Order of two Bloch levels at Γ in an orthorhombic lattice with space group Pmm2

A particle in the infinite continuum has H = −∇² + V, with

V = −0.2 C₁ − 0.2 C₂ − 0.3 C₃ − 0.4 C₄
C₁ = cos y
C₂ = cos x
C₃ = cos z
C₄ = cos x cos y sin z

The coordinates are the phases bᵢ·r of the cell's reciprocal basis, so ∇² = ∂x² + 0.75∂y² + 1.25∂z², with energies in units of ħ²b₁²/2m. Reciprocal vectors G = (h, j, l) have integer entries, and |G|² = h² + 0.75j² + 1.25l².

At Bloch vector k = (0, 0, 0), sector A is even under (x, y, z) → (−x, y, z) and (x, −y, z). Sector B is even under (−x, y, z), and odd under (x, −y, z). Bound their lowest levels, E_A and E_B, and Δ = E_B − E_A.

Bounds are rounded outwards (lower ones down, upper ones up). Percentages, and bounds on Δ for this V, come from the printed numbers.

Term by term V ≥ −(0.2×1 + 0.2×1 + 0.3×1 + 0.4×1) = −1.1, and subdividing the cell proves V ≥ v = −0.901.

Sector A has symmetrized waves of kinetic energy 0, 0.75, 1, …, of which nine are needed.

function | kinetic energy t | mean square
f₁ = 1 | 0 | 1
f₂ = cos y | 0.75 | 1/2
f₃ = cos x | 1 | 1/2
f₄ = cos z | 1.25 | 1/2
f₅ = cos y cos z | 2 | 1/4
f₆ = cos x cos z | 2.25 | 1/4
f₇ = cos x cos y sin z | 3 | 1/8
f₈ = cos 2z | 5 | 1/2
f₉ = cos x cos y sin 2z | 6.75 | 1/8

C₁f₁ = f₂
C₂f₁ = f₃
C₃f₁ = f₄
C₄f₁ = f₇
Vf₁ = −0.2 f₂ − 0.2 f₃ − 0.3 f₄ − 0.4 f₇
C₁f₄ = f₅
C₂f₄ = f₆
C₃f₄ = (1/2) f₁ + (1/2) f₈
C₄f₄ = (1/2) f₉
Vf₄ = −0.15 f₁ − 0.2 f₅ − 0.2 f₆ − 0.15 f₈ − 0.2 f₉

So f₁ has energy θ = 0, and squared couplings (after normalization) w₂ = 0.2²/2 = 0.02, w₃ = 0.2²/2 = 0.02, w₄ = 0.3²/2 = 0.045 and w₇ = 0.4²/8 = 0.02. Orthogonal to f₁ and f₄, H ≥ t + v ≥ 0.75 − 0.901 = −0.151. So E = −0.267 is a lower bound if the Schur complement of H − E on f₁ and f₄ is nonnegative. Each other function lowers that by at most the product of its couplings over t + v − E, which leaves [[a, b], [b, c]], with
a = 0.267 − 0.02/0.116 − 0.02/0.366 − 0.02/2.366 ≥ 0.0314
c = 0.7585 − 0.01/1.366 − 0.01/1.616 − 0.01125/4.366 − 0.005/6.116 ≥ 0.7415
b = −0.15
As a > 0 and ac ≥ b², E_A ≥ −0.267. From above, f₁ + u f₄ has energy (−0.3 u + 0.625 u²)/(1 + 0.5 u²), and u = 0.23 gives E_A ≤ −0.035.

Sector B starts at t = 0.75, 1.75, 2, …, of which nine are needed.

function | t | mean square
g₁ = sin y | 0.75 | 1/2
g₂ = cos x sin y | 1.75 | 1/4
g₃ = sin y cos z | 2 | 1/4
g₄ = cos x sin y cos z | 3 | 1/8
g₅ = sin 2y | 3 | 1/2
g₆ = sin 2y cos z | 4.25 | 1/4
g₇ = cos x sin 2y sin z | 5.25 | 1/8
g₈ = sin y cos 2z | 5.75 | 1/4
g₉ = cos x sin 2y sin 2z | 9 | 1/8

C₁g₁ = (1/2) g₅
C₂g₁ = g₂
C₃g₁ = g₃
C₄g₁ = (1/2) g₇
Vg₁ = −0.2 g₂ − 0.3 g₃ − 0.1 g₅ − 0.2 g₇
C₁g₃ = (1/2) g₆
C₂g₃ = g₄
C₃g₃ = (1/2) g₁ + (1/2) g₈
C₄g₃ = (1/4) g₉
Vg₃ = −0.15 g₁ − 0.2 g₄ − 0.1 g₆ − 0.15 g₈ − 0.1 g₉

Here θ = 0.75, and w₂ = 0.2²/2 = 0.02, w₃ = 0.3²/2 = 0.045, w₅ = 0.1² = 0.01 and w₇ = 0.2²/4 = 0.01. Keeping g₁ and g₃, with E = 0.62 below 1.75 − 0.901:
a = 0.13 − 0.02/0.229 − 0.01/1.479 − 0.01/3.729 ≥ 0.0332
c = 0.69 − 0.01/1.479 − 0.005/2.729 − 0.01125/4.229 − 0.0025/7.479 ≥ 0.6784
b = −0.15
As a > 0 and ac ≥ b², E_B ≥ 0.62. From above, g₁ + u g₃ has energy (0.75 − 0.3 u + u²)/(1 + 0.5 u²), and u = 0.23 gives E_B ≤ 0.715.

So far 0.655 ≤ Δ ≤ 0.982, which already puts A lower. Now let P project on a sector's n functions of least kinetic energy, listed above or not. Ritz's upper bound ignores the rest. Schur's lower bound keeps the couplings to them, but lowers V to −0.901 among them. Aronszajn's lowers W = V + 0.901 ≥ 0 to WP(PWP)⁻¹PW, and also bounds the second level, which Temple's inequality needs.

sector | n | Ritz (upper) | Schur | Aronszajn | Temple | (upper − best lower)/splitting | time
A | 1 | 0.00 | −0.29 | −0.25 | no bound | 32% | 5 ms
A | 3 | −0.044 | −0.145 | −0.135 | −0.217 | 12% | 4 ms
A | 8 | −0.079 | −0.091 | −0.091 | −0.111 | 1.5% | 6 ms
A | 18 | −0.08741 | −0.08780 | −0.08779 | −0.08976 | 0.049% | 6 ms
A | 41 | −0.0877337 | −0.0877380 | −0.0877379 | −0.0877806 | 0.00054% | 9 ms
B | 1 | 0.75 | 0.57 | 0.60 | 0.19 | 19% | 4 ms
B | 4 | 0.697 | 0.684 | 0.685 | 0.672 | 1.5% | 4 ms
B | 10 | 0.6909 | 0.6879 | 0.6880 | 0.6804 | 0.37% | 5 ms
B | 22 | 0.688575 | 0.688515 | 0.688516 | 0.688171 | 0.0076% | 7 ms
B | 50 | 0.68852221 | 0.68852207 | 0.68852207 | 0.68852040 | 1.8×10⁻⁵% | 10 ms

Hence 0.77625577 ≤ Δ ≤ 0.77626011, and A is lower. Among all the levels at this k (uncertified), E_A is band 1 and E_B is band 2.

First-order perturbation theory gives Δ = 0.75. Second order gives 0 − 0.02/0.75 − 0.02/1 − 0.045/1.25 − 0.02/3 ≈ −0.08933 for A, which is provably too low, by about 0.21% of |Δ|. For B it gives 0.75 − 0.02/1 − 0.045/1.25 − 0.01/2.25 − 0.01/4.5 ≈ 0.68733, which is provably too low, by about 0.15% of |Δ|.

With λV in place of V, the two unrounded second-order sums predict Δ ≈ 0.75 + 0.02667 λ².

λ | predicted | certified Δ
−1 | 0.777 | [0.776, 0.777]
0.25 | 0.752 | [0.751, 0.752]
0.5 | 0.757 | [0.756, 0.757]
1 | 0.777 | [0.776, 0.777]
2 | 0.857 | [0.850, 0.851]
4 | 1.18 | [1.10, 1.11]